Ising model on the two-sublattice honeycomb lattice, with J₁, J₂ and J₂′

The infinite two-sublattice honeycomb lattice consists of the integer points (x, y) with x − y ≡ 1 (type A) or 2 (type B) mod 3, with metric R² = x² + xy + y². Each site has a spin σ = ±1, and H = Σ J σᵢσⱼ, counting each pair once, with couplings labelled by symmetry class.

class | R² | example | pairs per site
1 | 1 | (1,0) to (0,1), A–B | 3/2
2 | 3 | (1,0) to (0,2), A–A | 3/2
2′ | 3 | (2,0) to (0,1), B–B | 3/2

Bound the ground-state energy per site, E₀, for (J₁, J₂, J₂′) = (1, 1, 1), (−3, 1, 1), (5, −1, 3), (3, 2, −2) and (−3, −2, 2).

With spatial averages C = ⟨σᵢσⱼ⟩, the energy per site is E = (3/2)J₁C₁ + (3/2)J₂C₂ + (3/2)J₂′C₂′. An inequality that holds in every state of a small cluster can be averaged over all the cluster's symmetry images. That makes it a linear constraint on these moments in any configuration, periodic or not. Below, a, b, c, … are the values on a cluster's sites, in order, and brackets give the classes of their pairs. Each step adds a constraint that the last optimum violates, and minimizes E again. The steps were picked from a wider search, with the final certificate known.

For (1, 1, 1), E = (3/2)C₁ + (3/2)C₂ + (3/2)C₂′. Term by term, E ≥ −9/2 at the moments (C₁, C₂, C₂′) = (−1, −1, −1).
On the triangle a (1,0), b (0,1), c (0,2) [ab, bc in class 1; ac in 2], ⟨(a+b+c)²⟩ = 3 + 4C₁ + 2C₂ ≥ 1, as the sum is odd, so L₁ = 1 + 2C₁ + C₂ ≥ 0. It was −2 at the last optimum; now linear programming gives E ≥ −3 at (0, −1, −1).
On the equilateral triangle a (1,−1), b (2,0), c (0,1) [all pairs in class 2′], (a+b+c)² ≥ 1 gives L₂ = 1 + 3C₂′ ≥ 0. It was −2; now E ≥ −2 at (0, −1, −1/3).
On (1,0), (−1,1), (0,2) [all pairs in class 2], (a+b+c)² ≥ 1 gives L₃ = 1 + 3C₂ ≥ 0. It was −2; now E ≥ −3/2 at (−1/3, −1/3, −1/3).
The certificate is E + 3/2 = (3/4)L₁ + (1/2)L₂ + (1/4)L₃, in which no term is negative. From above, a search of periodic cells suggests σ = −1 only where x + y ≡ 0 mod 2 (4-site cell). Per cell 4 of 6, 4 of 6 and 4 of 6 pairs are antiparallel, which matches the optimum, so E₀ = −3/2.
Relative to the ordering energy (a uniformly random configuration’s energy minus this one’s), 3/2, the gap went 200%, 100%, 33%, 0, and dropping one constraint reopens it to 67% (L₁), 67% (L₂) or 33% (L₃). For general couplings the multipliers are 3J₁/4 on L₁, J₂′/2 on L₂ and (2J₂ − J₁)/4 on L₃. Varying J₂′ alone, the proof holds for J₂′ ≥ 0. Below 0 the structure is beaten by σ = +1 only at (1,0), (0,2), with periods (3,0), (0,3) (6-site √3×√3 cell), with moments (−1/3, −1/3, 1).

For (−3, 1, 1), E = −(9/2)C₁ + (3/2)C₂ + (3/2)C₂′. With L₁ to L₃, E ≥ −11/2 at (1, −1/3, −1/3).
On (1,0), (2,0), (0,1) [ab, ac in 1; bc in 2′], (b+c−a)² ≥ 1 gives L₄ = 1 − 2C₁ + C₂′ ≥ 0. It was −4/3; now E ≥ −7/2 at (1, −1/3, 1).
On the sites of L₁, (a−b+c)² ≥ 1 gives L₅ = 1 − 2C₁ + C₂ ≥ 0. It was −4/3; now E ≥ −5/2 at (1/3, −1/3, −1/3).
The certificate is E + 5/2 = (1/4)L₃ + (3/2)L₄ + (3/4)L₅. Take σ = −1 only where x − y ≡ 1, 2 mod 6 (4-site cell). Per cell 2 of 6, 4 of 6 and 4 of 6 pairs are antiparallel, which matches the optimum, so E₀ = −5/2.
Relative to the ordering energy, 5/2, the gap went 120%, 40%, 0, and dropping one constraint reopens it to 40% (L₄) or 40% (L₅). Dropping just L₃ costs nothing. As C₁ = 1/3 + (1/6)L₃ − (1/2)L₅, any configuration within ε of E₀ has 1/3 − (2/3)ε ≤ C₁ ≤ 1/3 + (2/3)ε.

For (5, −1, 3), E = (15/2)C₁ − (3/2)C₂ + (9/2)C₂′. With L₁ to L₅, E ≥ −21/2 at (−1, 1, −1/3).
On the sites of L₄, (a+b+c)² ≥ 1 gives L₆ = 1 + 2C₁ + C₂′ ≥ 0. It was −4/3; now E ≥ −11/2 at (−1/3, 1, −1/3).
The certificate is E + 11/2 = (1/4)L₂ + (15/4)L₆ + (3/2)(1 − C₂). Take σ = −1 only at (2,0), (0,1), with periods (3,0), (0,3) (6-site √3×√3 cell). Per cell 6 of 9, 0 of 9 and 6 of 9 pairs are antiparallel, which matches the optimum, so E₀ = −11/2.
Relative to the ordering energy, 11/2, the gap went 91%, 0, and dropping one constraint reopens it to 9.1% (L₂) or 91% (L₆). For general couplings the multipliers are (2J₂′ − J₁)/4 on L₂, 3J₁/4 on L₆ and −3J₂/2 on (1 − C₂). Varying J₂ alone, the proof holds for J₂ ≤ 0. Above 0 the structure is beaten by σ = −1 only where x + y ≡ 0 mod 2 (4-site cell), with moments (−1/3, −1/3, −1/3).

For (3, 2, −2), E = (9/2)C₁ + 3C₂ − 3C₂′. With L₁ to L₆, E ≥ −11/2 at (−1/3, −1/3, 1).
The certificate is E + 11/2 = (9/4)L₁ + (1/4)L₃ + 3(1 − C₂′). Take σ = +1 only at (1,0), (0,2), with periods (3,0), (0,3) (6-site √3×√3 cell). Per cell 6 of 9, 6 of 9 and 0 of 9 pairs are antiparallel, which matches the optimum, so E₀ = −11/2.
Relative to the ordering energy, 11/2, dropping one constraint reopens the gap to 55% (L₁) or 9.1% (L₃). The simpler choice of σ = −1 on type A and σ = +1 on type B has moments (−1, 1, 1), so the certificate's nonzero term is L₃ = 4, and it lies (1/4)·4 = 1 above the lower bound.

For (−3, −2, 2), E = −(9/2)C₁ − 3C₂ + 3C₂′. With L₁ to L₆, E ≥ −11/2 at (1/3, 1, −1/3).
The certificate is E + 11/2 = (1/4)L₂ + (9/4)L₄ + 3(1 − C₂). Take σ = −1 only at (0,1), with periods (3,0), (0,3) (6-site √3×√3 cell). Per cell 3 of 9, 0 of 9 and 6 of 9 pairs are antiparallel, which matches the optimum, so E₀ = −11/2.
Relative to the ordering energy, 11/2, dropping one constraint reopens the gap to 9.1% (L₂) or 55% (L₄). As C₁ = 1/3 + (1/6)L₂ − (1/2)L₄, any configuration within ε of E₀ has 1/3 − (2/9)ε ≤ C₁ ≤ 1/3 + (2/3)ε.

The searches whose results were kept took 0.5 s.